Error bounds on the valence population of P in SiP

SiP has a bond of 2.08 Å, with z pointing from Si to P. Ĥ is the Coulomb Hamiltonian of 9 electrons (20 more are frozen) in 8 orbitals: 7σ² 8σ² 9σ² 3π³ of Hartree–Fock (ROHF) in cc-pVTZ, and the 3 virtual combinations closest to the STO-3G space. Its rounded integrals define a finite-basis problem, not the continuum one. Energies are in mEh, with totals counted from E(ROHF) = −629.621 Eh. The spin-averaged Fock levels are 7σ −792 (68% on P), 8σ −526 (58% on Si), 9σ −345 (54% on Si), 3π −322/−189, 4π 146/158 and 10σ 428 (56% on Si). Percentages are uncertified weights of orbitals on atoms and, below, of vectors in excitations i → a of the ROHF determinant (only the largest are listed).

ψ is the lowest of 588 ²B₂ states (in C₂v), and A is the valence population of P, the number of electrons in its atomic orbitals. Operators are projected on these states. Atomic orbitals are the valence STO-3G functions, projected on the active orbitals and Löwdin-orthogonalized. Enclose ⟨A⟩ in ψ from the means E, a and standard deviations σ, Δ of Ĥ, A in trial states φ: configuration interaction truncated by excitation rank. A sharp floor under the second level may be used. Bounds are rounded outwards. Widths are taken from the printed bounds; other table entries, intermediate steps and diagnostics use unrounded values.

As an exception, ratios quoted in the text come from the printed numbers. Bounds on sin θ and the margin after ± are rounded up, and the worst-case cos θ down.

The one-electron matrix of A has the rounded eigenvalues 0 (×4), 1 (×4). Filling the unrounded ones from either end with 5 up spins and 4 down spins gives A₋ = 1 ≤ A ≤ A₊ = 8. Shell by shell, ROHF gives 2×0.6769 (7σ) + 2×0.4244 (8σ) + 2×0.4562 (9σ) + 3×0.7065 (3π) ≈ 5.234. The determinant's Δ² = 2×0.467² (3π → 4π) + 2×0.351² (9σ → 10σ) + 2×0.334² (7σ → 10σ) + 0.425² (3π → 4π) + 2×0.110² (8σ → 10σ) ≈ 1.05², and its σ² = 241² is 25% 9σ 3π → 4π 10σ, 20% 3π² → 4π² and 11% 8σ² → 4π². The second ²B₂ level (94% 3π → 4π), rounded down, is β = 126. A verified Cholesky factorization of Ĥ − β plus a rank-one term proves that only ψ lies below it (this step needs the whole matrix, and is not timed below).

Write ψ = φ cos θ + χ sin θ, with χ ⊥ φ. Any admixture of levels above β adds to the spread of φ's energy, so (Temple, Eckart) tan θ ≤ σ/(β − E), which for CISD is 78.78/(126 + 54.8): at worst, sin θ = 0.400 and cos θ = 0.9165. If B ⪰ 0 has mean b in φ, Cauchy–Schwarz gives ⟨B⟩ ≥ ⟨ψ|B|φ⟩²/b ≥ (b cos θ − Δ sin θ)²/b for a positive bracket (Weinhold). Here a = 5.152 and Δ = 0.8670. For B = A − 1 the bracket is 4.152×0.9165 − 0.8670×0.400 = 3.459, so ⟨A⟩ ≥ 1 + 3.459²/4.152 ≈ 3.88. For B = 8 − A the bracket is 2.848×0.9165 − 0.8670×0.400 = 2.263, so ⟨A⟩ ≤ 8 − 2.263²/2.848 ≈ 6.20. Without Δ, the bound a ± (A₊ − A₋) sin θ = 5.152 ± 2.80 is 2.4 times as wide.

The same steps for each trial state, with the milliseconds taken to find it, give:
φ | dimension | ms | E | σ | a | Δ | sin θ ≤ | lower | upper
ROHF | 1 | <0.1 | 0.0 | 241 | 5.234 | 1.05 | 0.887 | 1.24 | 7.96
CIS | 10 | 0.3 | −0.8 | 241 | 5.234 | 1.05 | 0.885 | 1.25 | 7.96
CISD | 73 | 0.7 | −54.8 | 78.8 | 5.152 | 0.867 | 0.400 | 3.88 | 6.20
CISDT | 240 | 3 | −56.7 | 55.6 | 5.173 | 0.851 | 0.292 | 4.36 | 5.87
CISDTQ | 462 | 15 | −58.4 | 14.7 | 5.165 | 0.839 | 0.0798 | 5.00 | 5.32
CISDTQ5 | 568 | 27 | −58.5 | 4.44 | 5.165 | 0.837 | 0.0241 | 5.122 | 5.208

The ROHF value, 5.2342, is first excluded by CISDTQ5, and that proves that correlation in this space lowers ⟨A⟩ by 0.026 to 0.113. The net charge on P, 5 − ⟨A⟩, lies in [−0.208, −0.122]. The width at CISDTQ5 is 125% of 0.0690, the distance from ROHF's 5.2342 to the uncertified true 5.1652.

Diagonalization (uncertified) gives E₀ = −58.48 and ⟨A⟩ = 5.1652, and locates the slack. For some of the trial states, the table compares the bound on sin θ that an exact E₀ would allow with the true value, and then shows what the error χ is made of and how much it changes ⟨A⟩:
φ | E − E₀ | Eckart's √((E − E₀)/(β − E₀)) | true sin θ | χ | unsigned cosine of χ and (A − a)φ | linear term, sin 2θ ⟨χ, Aφ⟩ | ⟨A⟩ − a
CISD | 3.6 | 0.15 | 0.052 | 48% triples | 0.16 | 0.014 | 0.013
CISDT | 1.8 | 0.099 | 0.034 | 87% quadruples | 0.13 | −0.0079 | −0.0082
CISDTQ | 0.097 | 0.023 | 0.0069 | 88% 5-fold excitations | 0.044 | 0.00051 | 0.00047
CISDTQ5 | 0.0079 | 0.0066 | 0.0018 | 98% 6-fold excitations | 0.0065 | −2.0×10⁻⁵ | −2.1×10⁻⁵

At CISDT, the bound on sin θ is 8.6 times the truth: it allows for an error only 184 above E₀, while the root-mean-square excitation is 1620. For CISDT, (A − a)φ is 90% singles and χ mainly quadruples, and taking the two as parallel overstates the linear term 7.7-fold.

With CISDTQ5's sin θ ≤ 0.0241, other observables are bounded too:
observable | range | ROHF | a | Δ | lower | upper
spin population of Si, n↑ − n↓ on that atom for the largest S_z | [−3, 4] | 0.236 | 0.220 | 0.752 | 0.182 | 0.259
occupation of 4π, the number of electrons in that shell | [0, 4] | 0 | 0.100 | 0.411 | 0.080 | 0.122

Varying Si–P, with new orbitals, CISDTQ5 gives:
Si–P | β − E | σ | sin θ ≤ | range | a | Δ | lower | upper
1.80 Å | 242 | 2.90 | 0.0120 | [1, 8] | 5.102 | 0.895 | 5.079 | 5.124
2.08 Å | 184 | 4.44 | 0.0241 | [1, 8] | 5.165 | 0.837 | 5.122 | 5.208
2.40 Å | 134 | 7.04 | 0.0524 | [1, 8] | 5.22 | 0.766 | 5.12 | 5.31
2.80 Å | 98 | 10.4 | 0.106 | [1, 8] | 5.24 | 0.681 | 5.04 | 5.41
3.30 Å | 48 | 4.77 | 0.0995 | [1, 8] | 5.19 | 0.535 | 5.03 | 5.32